The muonic molecule ddμ with rounded masses: a lower bound from the local energy, built term by term

Particles 1, 2 and 3 move with masses 18, 18 and 1 and charges 1, 1 and −1, and their centre of mass is at rest. The distances of 1 and 2 from 3 are a and b, and from each other u. Throughout, ∇² stands for Σ∇ᵢ²/mᵢ and ∇f·∇g for Σ∇ᵢf·∇ᵢg/mᵢ, summed over the moving particles. E is the ground-state energy. In units with ħ = 1, in which the Coulomb energy of unit charges at unit distance is 1,
  H = −∇²/2 + V, with V = −1/a − 1/b + 1/u.
A large variational calculation gives E ≈ −0.531702 (computed), and the continuum starts at −9/19. The task is to prove a lower bound without a basis set.

Use Hylleraas's coordinates s = a + b, t = a − b and u. Let p = ab, and let c = (a² + b² − u²)/(2ab) be the cosine of the angle at 3. So V = 1/u − s/p, and the configurations are |t| ≤ u ≤ s. The lowest state is unique and has no nodes, so it is a function of s, t and u that is even in t. With Δ = ∇²,
  |∇s|² = 19/9 + 2c, |∇t|² = 19/9 − 2c, |∇u|² = 1/9, ∇s·∇t = 0, ∇s·∇u = s(1 − c)/(18u), ∇t·∇u = t(1 + c)/(18u), Δs = 19s/(9p), Δt = −19t/(9p), Δu = 2/(9u).

The local energy of φ = exp(−S) is
  W = Hφ/φ = V + ΔS/2 − |∇S|²/2.
For any state ψ of this form, integration by parts gives ⟨ψ|H − W|ψ⟩ = ∫|∇ψ − ψ∇φ/φ|²/2 ≥ 0, so E ≥ inf W (Barta's inequality). Here S must be finite inside the region. It may have cusps, but no kink across a surface, which would add a delta function to W. W is concave in the coefficients of S, so optimizing them is a convex problem with one constraint for each configuration, and only a few constraints are active. Adding a multiple of f to S changes W at the rate Δf/2 − ∇S·∇f. It can raise the best bound by at most its coefficient times the sum of these rates, weighted by the active constraints' Lagrange multipliers. Limits are for ε → 0⁺. Where W diverges, the constraint is that its leading coefficient is not negative, and the rates are those of that coefficient. The rates use the printed coefficients. Multipliers and optimized values are only computed. The multipliers add up to 1, apart from those where W diverges, and negligible ones are left out. “Proved” means that W ≥ the bound, with its denominators cleared, was verified rigorously for all configurations by Bernstein subdivision. Proved bounds are rounded down, and the gaps and their percentages come from the bounds and E as printed.

Start with S = αs + βu, for which
  W = (β + 9)/(9u) − 19α²/18 − β²/18 − αβs(1 − c)/(18u) + (19α − 18)s/(18p) − α²c.
With β = 0 and α = 0.95, E ≥ −1.86 is proved, which leaves a gap of 1.3 to the computed E.
At the optimum, the active constraints are:
  (1) s = 2/ε, t = 1/ε, u = 1/ε (both far away, in line on the same side of 3): W → −37α²/18 − β²/18, multiplier 1
  (2) s = 2 + ε, t = 2, u = 2 (particle 2 at 3, in line on the same side of 3): εW → 19α/9 − 2, multiplier 1.8

Each new term comes from a scan of simple ones, with constants sized from the variational wave function. Every candidate in turn is added, with all the coefficients roughly optimized, and one is picked by how much of the gap it closes, with a penalty for a long Δf. The other candidates shown are sampled afterwards, favouring those that gain, but leaving out any that beat it or nearly tie. Pairs of the candidates shown are tried too, though some may be skipped. A pair is kept only if it looks clearly better than those tried that include the term picked and have no tiny coefficient. The search also tries dropping a term that it added earlier, or changing any constant in it. These tries are reported only when they are adopted.

Round 1. About 55 candidates are tried for a term γf, including these:
  f = a²/(5 + a) + b²/(5 + b), Δf = 19/(3(5 + a)) − 19a/(3(5 + a)²) + 19a²/(9(5 + a)³) + 19/(3(5 + b)) − 19b/(3(5 + b)²) + 19b²/(9(5 + b)³).
  f = su²/(20 + s² + t²).
  f = st²/(100 + s² + t²).
  f = t²/(s + u), Δf = 2(19 − 18c)/(9(s + u)) − 38t²/(9p(s + u)) − 2t²(2 + c)/(9u(s + u)²) − 19st²/(9p(s + u)²) + 2st²(1 − c)/(9u(s + u)³) + 4t²(10 + 9c)/(9(s + u)³).
With all the coefficients optimized again:
  f | rates at (1), (2) | weighted sum | best γ | bound
  a²/(5 + a) + b²/(5 + b) | −3.9, 0 | −3.9 | −1.4 | −0.96
  su²/(20 + s² + t²) | 0.47, 0.30 | 1.0 | no gain (meaning under about 1% of what is left to gain)
  st²/(100 + s² + t²) | 0.47, −0.078 | 0.33 | no gain
  t²/(s + u) | 0.43, −2.6 | −4.3 | −0.14 | −1.34
Keep a²/(5 + a) + b²/(5 + b), so that S = αs + βu + γ(a²/(5 + a) + b²/(5 + b)).
With γ = −1.4, β = 0.7 and α = 1.2, E ≥ −0.97 is proved, which leaves a gap of 0.44.
At the optimum, the active constraints are:
  (1) s = 2.77, t = 1.83, u = 1.83 (in line on the same side of 3): multiplier 0.88
  (2) s = 531.2, t = 530, u = 531.2 (in line on opposite sides of 3): multiplier 0.12

Round 2. About 50 candidates are tried for a term δf, including these:
  f = t⁴/(1 + s)⁴, Δf = 4t²(19 − 18c)/(3(1 + s)⁴) − 76t⁴/(9p(1 + s)⁴) − 76st⁴/(9p(1 + s)⁵) + 20t⁴(19 + 18c)/(9(1 + s)⁶).
  f = u²/(5 + s²), Δf = 2/(3(5 + s²)) + 4s²(c − 1)/(9(5 + s²)²) − 2u²(19 + 18c)/(9(5 + s²)²) − 38s²u²/(9p(5 + s²)²) + 8s²u²(19 + 18c)/(9(5 + s²)³).
  f = u²/s, Δf = 2(2 + c)/(9s) + 2u²(19 + 18c)/(9s³) − 19u²/(9sp).
  f = st²/(10 + s² + t²).
  f = ln(10 + t²), Δf = 2(19 − 18c)/(9(10 + t²)) − 38t²/(9p(10 + t²)) + 4t²(18c − 19)/(9(10 + t²)²).
  f = su²/(20 + s² + t²).
  f = t²/(1 + s), Δf = 2(19 − 18c)/(9(1 + s)) − 38t²/(9p(1 + s)) − 19st²/(9p(1 + s)²) + 2t²(19 + 18c)/(9(1 + s)³).
With all the coefficients optimized again:
  f | rates at (1), (2) | weighted sum | best δ | bound
  t⁴/(1 + s)⁴ | −0.038, −0.0081 | −0.034 | −1.1 | −0.94
  u²/(5 + s²) | 0.16, −0.0066 | 0.14 | 0.94 | −0.88
  u²/s | 0.80, −1.9 | 0.48 | 0.22 | −0.89
  st²/(10 + s² + t²) | −0.88, 0.27 | −0.74 | −0.44 | −0.68
  ln(10 + t²) | −0.50, 0.0020 | −0.44 | −0.60 | −0.73
  su²/(20 + s² + t²) | −0.019, −0.39 | −0.064 | −0.39 | −0.95
  t²/(1 + s) | −1.4, −0.55 | −1.3 | −0.19 | −0.77
Keep st²/(10 + s² + t²), so that S = αs + βu + γ(a²/(5 + a) + b²/(5 + b)) + δst²/(10 + s² + t²).
With δ = −0.44, γ = −0.7, β = 0.2 and α = 0.95, E ≥ −0.681 is proved, which leaves a gap of 0.15.
At the optimum, the active constraints are:
  (1) s = 3.06, t = 0, u = 2 (82° apart as seen from 3): multiplier 0.72
  (2) s = 2.97, t = 1.85, u = 1.85 (in line on the same side of 3): multiplier 0.28
  (3) s = ε + ε², t = ε, u = ε (both at 3, in line on the same side of 3): ε²W → 19α/9 − 2, multiplier 0.15
Constraint (1) lies on t = 0, where
  W = 2(19α − 18)/(9s) + (β + 9)/(9u) − 2δ(s² − 2u²)/(s(10 + s²)) + 19δs/(9(10 + s²)) + 19γ/(3(5 + 0.5s)) − 19γs/(6(5 + 0.5s)²) + 19γs²/(36(5 + 0.5s)³) − 37(s² − u²)(α + γs/(5 + 0.5s) − 0.25γs²/(5 + 0.5s)²)²/(18s²) − (αu/s + β + γu/(5 + 0.5s) − 0.25γsu/(5 + 0.5s)²)²/18.

Round 3. About 50 candidates are tried for a term ηf, including these:
  f = u²/(5 + s)³, Δf = 2/(3(5 + s)³) + 2s(c − 1)/(3(5 + s)⁴) − 19su²/(3p(5 + s)⁴) + 4u²(19 + 18c)/(3(5 + s)⁵).
  f = u²/(1 + s)³, Δf = 2/(3(1 + s)³) + 2s(c − 1)/(3(1 + s)⁴) − 19su²/(3p(1 + s)⁴) + 4u²(19 + 18c)/(3(1 + s)⁵).
  f = t²/(50 + s²), Δf = 2(19 − 18c)/(9(50 + s²)) − 38t²/(9p(50 + s²)) − 2t²(19 + 18c)/(9(50 + s²)²) − 38s²t²/(9p(50 + s²)²) + 8s²t²(19 + 18c)/(9(50 + s²)³).
  f = t²/(5 + s²), Δf = 2(19 − 18c)/(9(5 + s²)) − 38t²/(9p(5 + s²)) − 2t²(19 + 18c)/(9(5 + s²)²) − 38s²t²/(9p(5 + s²)²) + 8s²t²(19 + 18c)/(9(5 + s²)³).
  f = u/(1 + s), Δf = 2/(9u(1 + s)) + s(c − 1)/(9u(1 + s)²) − 19su/(9p(1 + s)²) + 2u(19 + 18c)/(9(1 + s)³).
With all the coefficients optimized again:
  f | rates at (1), (2), (3) | weighted sum | best η | bound
  u²/(5 + s)³ | 0.0022, 0.0046, 0 | 0.0029 | 20 | −0.637
  u²/(1 + s)³ | 0.060, 0.11, 0 | 0.074 | 0.72 | −0.663
  t²/(50 + s²) | 0.0307, −0.0873, 0 | −0.0023 | −1.1 | −0.676
  t²/(5 + s²) | 0.13, −0.21, 0 | 0.035 | no gain
  u/(1 + s) | 0.091, 0.19, 0 | 0.12 | 0.98 | −0.641
Keep u²/(5 + s)³, so that S = αs + βu + γ(a²/(5 + a) + b²/(5 + b)) + δst²/(10 + s² + t²) + ηu²/(5 + s)³.
With η = 20, δ = −0.4, γ = −0.7, β = 0.25 and α = 0.99, E ≥ −0.642 is proved, which leaves a gap of 0.11.

So far, S = 0.99s + 0.25u − 0.7(a²/(5 + a) + b²/(5 + b)) − 0.4st²/(10 + s² + t²) + 20u²/(5 + s)³
gives E ≥ −0.642. The gap is 8.3% of the first one, and 190% of the binding energy. Optimized, all the terms give −0.637, and leaving out one that was added earlier would give:
  without a²/(5 + a) + b²/(5 + b): −1.84
  without st²/(10 + s² + t²): −0.89

The search went further. Those steps are left out, as each gained little or was not proved, but they did lead to a better bound. The best one proved is E ≥ −0.614, which leaves a gap of 0.082, and comes from
  S = 0.948s + 0.05u − 0.59(a²/(5 + a) + b²/(5 + b)) − 0.21st²/(10 + s² + t²) + 23u²/(5 + s)³ − 0.7t²/(5 + s + u) + 0.3t²/(5 + s).